Temple and Lehmann bounds for a sum of two powers in the s wave

In the continuum in three dimensions, H = −∇² + V(r) (ħ = 1, mass ½), with V(r) = r² + 15r^(3/2). Bound the lowest level E with ℓ = 0, using N-term polynomials in r times r e^(−2.5r) or in r² times r e^(−2r²) as reduced radial functions. Errors are relative to the kinetic energy.

Bounds are rounded outwards (lower ones down, upper ones up), and Temple's parameter ρ is rounded down. Errors and the gap come from the printed numbers.

Temple's bound, E ≥ ⟨H⟩ − σ²/(ρ − ⟨H⟩) with σ² = ⟨H²⟩ − ⟨H⟩², follows from (H − E)(H − ρ) ≥ 0. It needs a ρ above ⟨H⟩ and no higher than the rest of this sector's spectrum. Interval arithmetic shows V ≥ 80.088 − 0.00615756/sinh²(0.46r) − 78.765984 sech²(0.46r). That Pöschl–Teller potential, a constant plus α²s(s − 1)/sinh²(αr) − α²b(b + 1) sech²(αr) with α = 0.46, s = 0.97 and b = 18.8, adds −α²(b − s − 2n)² to that constant for n nodes. It therefore has its second level at 80.088 − (0.46·15.83)² ≈ 27.06, so take ρ = 27. For reference, node counting gives 13.13143339 < E < 13.13143340, with a kinetic energy near 5.68. The tables give the N-term Ritz upper bound, that state's variance and Temple bound, and Lehmann's lower bound. Brackets give errors from the middle of the node count's interval.

For u = r e^(−2.5r), Hu/u = 5/r − 6.25 + 15r^(3/2) + r². ⟨1/r⟩ = 5/2 = 2.5, ⟨r^(3/2)⟩ = 21√5 √π/160 ≈ 0.520187 and ⟨r²⟩ = 0.48, so ⟨H⟩ ≈ 14.5328. The square is 25/r² − 62.5/r + 39.0625 + 150√r + 10r − 187.5r^(3/2) − 12.5r² + 225r³ + 30r^(7/2) + r⁴, so ⟨H²⟩ ≈ 312.5 − 156.3 + 39.1 + 111.5 + 6.0 − 97.5 − 6.0 + 108.0 + 15.4 + 0.6 ≈ 333.3 and σ² ≈ 122.1. Temple subtracts 122.1/12.47 ≈ 9.791.
With u normalized and ru added, the matrices of 1, H and H² are S ≈ [[1, 0.6], [0.6, 0.48]], H ≈ [[14.5328, 8.75252], [8.75252, 9.30077]] and G ≈ [[333.272, 118.395], [118.395, 244.766]]. From the unrounded entries, Ritz's equation is λ² − 48.1124λ + 487.997 ≈ 0. Lehmann's bound, the best Temple bound in the span, is the root below ρ of det(G − ρH − λ(H − ρS)), here λ² − 148.398λ + 1374.37 ≈ 0.
N | Ritz | its σ² | its Temple bound | Lehmann
1 | 14.54 (25%) | 122 | 4.74 (148%) | 4.74 (148%)
2 | 14.54 (25%) | 124.5 | 4.54 (151%) | 9.92 (57%)
3 | 13.53 (7.0%) | 19.15 | 12.10 (18%) | 12.75 (6.7%)
4 | 13.195 (1.1%) | 12.6 | 12.28 (15%) | 12.92 (3.7%)
6 | 13.164 (0.57%) | 5.69 | 12.75 (6.7%) | 13.081 (0.89%)
8 | 13.1332 (0.031%) | 0.876 | 13.070 (1.1%) | 13.119 (0.22%)
At N = 8 (60 ms), the Ritz state's innermost 1% of probability carries 81% of σ², and its outermost 1% carries 8%.

For u = r e^(−2r²), Hu/u = 12 + 15r^(3/2) − 15r². ⟨r^(3/2)⟩ ≈ 0.45200284 and ⟨r²⟩ = 3/8 = 0.375, so ⟨H⟩ ≈ 13.1550426. The square is 144 + 360r^(3/2) − 360r² + 225r³ − 450r^(7/2) + 225r⁴, so ⟨H²⟩ ≈ 144.00000 + 162.72102 − 135.00000 + 63.47133 − 114.41322 + 52.73438 ≈ 173.51351 and σ² ≈ 0.45836. Temple subtracts 0.45836/13.845 ≈ 0.03311.
Adding r²u gives S ≈ [[1, 0.375], [0.375, 0.234375]], H ≈ [[13.155, 4.79815], [4.79815, 4.33502]] and G ≈ [[173.514, 59.781], [59.781, 92.1764]]. From the unrounded entries, Ritz's equation is λ² − 40.74262λ + 362.7214 ≈ 0. Lehmann's is λ² − 47.24591λ + 447.7941 ≈ 0.
N | Ritz | its σ² | its Temple bound | Lehmann
1 | 13.1551 (0.42%) | 0.4584 | 13.1219 (0.17%) | 13.1219 (0.17%)
2 | 13.142 (0.19%) | 0.310 | 13.119 (0.22%) | 13.1229 (0.15%)
3 | 13.13187 (0.0077%) | 0.0265 | 13.1299 (0.027%) | 13.1301 (0.023%)
4 | 13.13166 (0.0040%) | 0.01623 | 13.13048 (0.017%) | 13.13050 (0.016%)
6 | 13.131467 (0.00059%) | 0.00384 | 13.13119 (0.0043%) | 13.13119 (0.0043%)
8 | 13.1314429 (0.00017%) | 0.00148 | 13.131336 (0.0017%) | 13.131337 (0.0017%)
At N = 8 (50 ms), the Ritz state's innermost 1% of probability carries 35% of σ², and its outermost 1% carries 11%. The node count's ρ = 27.3 would take Lehmann's bound to 13.131341 (0.0016%).

With ρ = 27, the tables give at best 13.131337 ≤ E ≤ 13.1314429, a gap of 0.0019%.